Chiral Rabi model with a Kerr term: fourth level of a sector

A doublet (σz = ±1, σ₊ = σ₋† = |↑⟩⟨↓|) couples to untruncated oscillators a and b. In units of a's quantum,
H = a†a + b†b + 0.5a†²a² + (aσ₊ + a†σ₋) + (b†σ₊ + bσ₋).
Enclose the fourth-lowest eigenvalue E among the states that H connects to |0,0,↓⟩ (no quanta in a, none in b).

Bounds, which may include a small safety margin, are rounded outwards (lower ones down, upper ones up). Gaps come from the printed numbers.

aσ₊ annihilates |0,0,↓⟩, and b†σ₊ and a†σ₋ alternately generate |0,0,↓⟩, |0,1,↑⟩, |1,1,↓⟩, |1,2,↑⟩, |2,2,↓⟩, …. In this chain d(n) = ⟨n|H|n⟩ and β(n) = ⟨n−1|H|n⟩², counting sites from 0.
|j,j,↓⟩: d(2j) = j + j + 0.5j(j−1) = 0.5j² + 1.5j, β(2j) = j.
|j,j+1,↑⟩: d(2j+1) = j + (j+1) + 0.5j(j−1) = 0.5j² + 1.5j + 1, β(2j+1) = j+1.
Thus d = 0, 1, 2, 3, 5, 6, 9, 10, … and β = 0, 1, 1, 2, 2, 3, 3, 4, ….

For any weight q > 0, a link can lower the energy by at most qψ(n)² + (β/q)ψ(n−1)², by a completed square. So H ≥ diag R, with R(n) = d(n) − q(n) − β(n+1)/q(n+1) and q(0) = 0. For the tail, q(2j) = 1.25j and q(2j+1) = 0.625(j+1) give
R(2j) = 0.5j² + 1.5j − 1.25j − 1.6 = 0.5j² + 0.25j − 1.6,
R(2j+1) = 0.5j² + 1.5j + 1 − 0.625(j+1) − 0.8 = 0.5j² + 0.875j − 0.425.
Beyond site 8, R(n) ≥ R(9) = 11.075 ≥ x = 3.118, so there the pivots of H − x, eliminated inwards by p(n) = d(n) − x − β(n+1)/p(n+1), are at least q(n). From q(9) = 3.125, rounding down:
p(8): 10.882 − 5/3.125 → 9.282
p(7): 6.882 − 4/9.282 → 6.451
p(6): 5.882 − 4/6.451 → 5.261
p(5): 2.882 − 3/5.261 → 2.311
p(4): 1.882 − 3/2.311 → 0.583
p(3): −0.118 − 2/0.583 → −3.549
p(2): −1.118 + 2/3.549 → −0.555
p(1): −2.118 + 1/0.555 → −0.317
p(0): −3.118 + 1/0.317 → 0.036
With three negative pivots, Sylvester's law of inertia allows at most three levels below x, so E ≥ 3.118.

Cutting the chain after site 8 can only raise each level (Ritz). At x = 3.12, rounding up:
p(8): 10.88 → 10.88
p(7): 6.88 − 4/10.88 → 6.513
p(6): 5.88 − 4/6.513 → 5.266
p(5): 2.88 − 3/5.266 → 2.311
p(4): 1.88 − 3/2.311 → 0.582
p(3): −0.12 − 2/0.582 → −3.556
p(2): −1.12 + 2/3.556 → −0.557
p(1): −2.12 + 1/0.557 → −0.324
p(0): −3.12 + 1/0.324 → −0.033
Four are negative, so E < 3.12.

Likewise, with more digits and enough sites to converge, for levels 1 to 5:
level | uncoupled | lower | upper
1 | 0 | −0.7657 | −0.7656
2 | 1 | 0.5392 | 0.5393
3 | 2 | 1.7745 | 1.7746
4 | 3 | 3.1191 | 3.1192
5 | 5 | 4.4746 | 4.4747
Levels 2 and 3 stay at least 1.23 apart.

Levels 3 to 5 have the mean spacing D ≈ 1.35. Each row is a separate certificate, whose pivots keep more digits than the worked ones.
last site kept | lower (pivots) | upper (chain cut there) | gap/D | time
3 | 0.90 (tail) | 4.13 | 2.4 | 4 ms
4 | 2.99 | 3.52 | 0.39 | 4 ms
5 | 3.07 | 3.21 | 0.10 | 4 ms
7 | 3.1183 | 3.1199 | 0.0012 | 4 ms
8 | 3.11908 | 3.11920 | 8.9e-5 | 3 ms
10 | 3.119168434 | 3.119168510 | 5.6e-8 | 4 ms
(tail): set by the least R further out.

The uncertified eigenvector's largest weights are 33% on |1,1,↓⟩, 31% on |2,2,↓⟩ and 17% on |2,3,↑⟩, with ⟨a†a⟩ ≈ 1.41, ⟨b†b⟩ ≈ 1.74 and ⟨σz⟩ ≈ −0.339.